Temple's bound for LiH₄⁶⁺ as a piece of the diamond lattice

Nuclei 1–5, of charges 1, 1, 1, 3, 1, are fixed at (0,2,1), (1,1,0), (2,0,1), (3,1,2) and (4,2,1), in units of 0.8/√3. An electron in ℝ³, at distances r₁, …, r₅ from them, has H = −½Δ − 1/r₁ − 1/r₂ − 1/r₃ − 3/r₄ − 1/r₅ in atomic units. We enclose its ground energy E from a trial function's mean ⟨H⟩ and variance σ².

Bounds are rounded outwards (lower ones down, upper ones up), and gaps come from the printed numbers. Each basis's ⟨H⟩ and Eckart's numerator are rounded up, and ρ and Eckart's denominator down.

The point group is C₁, and no two sites are equivalent. The distances, which the sums use unrounded, are
site | to 1 | to 2 | to 3 | to 4 | to 5 | others' charge/distance, summed | ⟨H⟩ in its 1s orbital
1 | 0 | 0.8 | 1.31 | 1.53 | 1.85 | 4.52 | −4.16
2 | 0.8 | 0 | 0.8 | 1.31 | 1.53 | 5.45 | −4.58
3 | 1.31 | 0.8 | 0 | 0.8 | 1.31 | 6.53 | −4.95
4 | 1.53 | 1.31 | 0.8 | 0 | 0.8 | 3.92 | −8.35
5 | 1.85 | 1.53 | 1.31 | 0.8 | 0 | 5.71 | −4.60

If ρ is at most the next level, then ⟨(H−E)(H−ρ)⟩ ≥ 0, so E ≥ ⟨H⟩ − σ²/(ρ − ⟨H⟩) once ⟨H⟩ < ρ. Birman–Schwinger with N Sturmian shells on each of the 5 sites and a bounded tail certifies these floors under the first three levels:
N | lowest | second | third | time
2 | −9.83 | −6.00 | −5.22 | 30 ms
4 | −8.74 | −5.40 | −4.49 | 60 ms
6 | −8.58 | −5.33 | −4.43 | 0.2 s
8 | −8.53 | −5.31 | −4.41 | 1.3 s
9 | −8.519 | −5.299 | −4.406 | 3.8 s
So take ρ = −5.3.

As a first trial function u, add up
e^(−8r₃²);
3e^(−r₄²) + 10e^(−8r₄²);
e^(−8r₅²).
With T = −½Δ and V = T − H, normalized u has ⟨T⟩ = 4.09, ⟨V⟩ = 12.16, ‖Tu‖² = 56.7, 2⟨Tu,Vu⟩ = 173.4 and ⟨V²⟩ = 209.4. So ⟨H⟩ is in [−8.08, −8.07] and σ² = ‖Hu‖² − ⟨H⟩² ≈ 56.7 − 173.4 + 209.4 − 65.2, from unrounded integrals, is at most 27.5, which gives E ≥ −8.08 − 27.5/2.77 ≥ −18.1.

Now give each site Gaussians with exponents 0.2×2.5ʲ, j = 0–31 for s, 1–10 for p, 1–6 for d and 2–4 for f; the interval integrals take 10 s. Temple uses the Ritz vector, and Lehmann's bound is Temple's maximized over the basis, which grows in j or in angular momentum, whichever gives the smaller σ². The split is the percentage of σ² within 0.04 of a site, from 0.04 to 0.4, and beyond 0.4 (uncertified).
basis | size | ⟨H⟩ | σ² ≤ | split | Temple | Lehmann | its gap/(−E)
s, j≤3 | 20 | −8.017 | 20.8 | 38/53/9 | −15.68 | −11.65 | 43%
s, j≤6 | 35 | −8.428 | 15.6 | 85/14/1 | −13.42 | −10.52 | 25%
s, j≤10 | 55 | −8.442 | 3.46 | 88/5/7 | −9.55 | −9.30 | 10%
s, j≤15 | 80 | −8.442 | 0.712 | 45/23/32 | −8.67 | −8.65 | 2.5%
sp, j≤15 | 230 | −8.4858 | 0.332 | 95/2/3 | −8.591 | −8.563 | 0.91%
sp, j≤20 | 255 | −8.4858 | 0.0497 | 64/14/22 | −8.502 | −8.501 | 0.18%
sp, j≤25 | 280 | −8.48583 | 0.0211 | 16/32/52 | −8.4925 | −8.4916 | 0.068%
spd, j≤25 | 430 | −8.48660 | 0.00448 | 75/12/13 | −8.4881 | −8.4880 | 0.016%
spd, j≤31 | 460 | −8.486607 | 0.00143 | 21/37/42 | −8.48706 | −8.48699 | 0.0045%
spdf, j≤31 | 565 | −8.486627 | 0.000477 | 49/22/29 | −8.48678 | −8.48676 | 0.0016%
In the last row Temple's bound is 0.000477/3.19 ≈ 0.00015 under ⟨H⟩, and beats the Sturmian floor −8.519.

Raising the top exponent from 186265 to 1.8×10⁷ divides σ² by 6.7 and lifts Temple's bound by 0.089, while the unrounded ⟨H⟩ moves by 6×10⁻⁸. A missing cusp costs variance in proportion to (charge × ψ)² at the site. The best ψ has |ψ| = 0.067 at {1}, |ψ| = 0.16 at {2}, |ψ| = 0.51 at {3}, |ψ| = 2.9 at {4} and |ψ| = 0.40 at {5}, which, counting every site, predicts shares of <1%, <1%, <1%, 99% and <1%; within 0.04 of the sites, the row sp, j≤15 has <1%, <1%, <1%, 99% and <1%. In the row s, j≤6, Lehmann's vector cuts Temple's error, measured from −8.486627, 2.4-fold although only 48% of it is the wanted state; 45% is the last row's second Ritz state, at −5.29.

Leaving out some of the 565 functions moves the two unrounded bounds as follows:
left out | ⟨H⟩ rises by | Lehmann falls by
j>10 | 5.9×10⁻⁵ | 0.21
exponents up to 0.5 | 3.4×10⁻⁵ | 8.7×10⁻⁵
p | 0.0018 | 0.012
d | 0.00045 | 0.0027
f | 2.0×10⁻⁵ | 0.00023
those on {1} | 5.9×10⁻⁵ | 0.00019
those on {2} | 0.00026 | 0.00051
those on {3} | 0.0027 | 0.0079
those on {4} | 0.43 | 0.36
those on {5} | 0.0021 | 0.019

With ρ = −6 from N = 2, Temple's last gap would be 0.00019 in place of 0.00015. Lehmann's method with two levels under ρ = −4.41 gives E ≥ −8.48673. Its floor for the second level, with the second Ritz value, puts that level in [−5.28666, −5.28648], which is [3.19996, 3.20025] above E. By Eckart's inequality, at most (⟨H⟩ − E)/(ρ − E) ≤ 0.00011/3.18 ≤ 3.5×10⁻⁵ of the last Ritz vector's squared norm lies outside the true state. Altogether −8.48673 ≤ E ≤ −8.486627.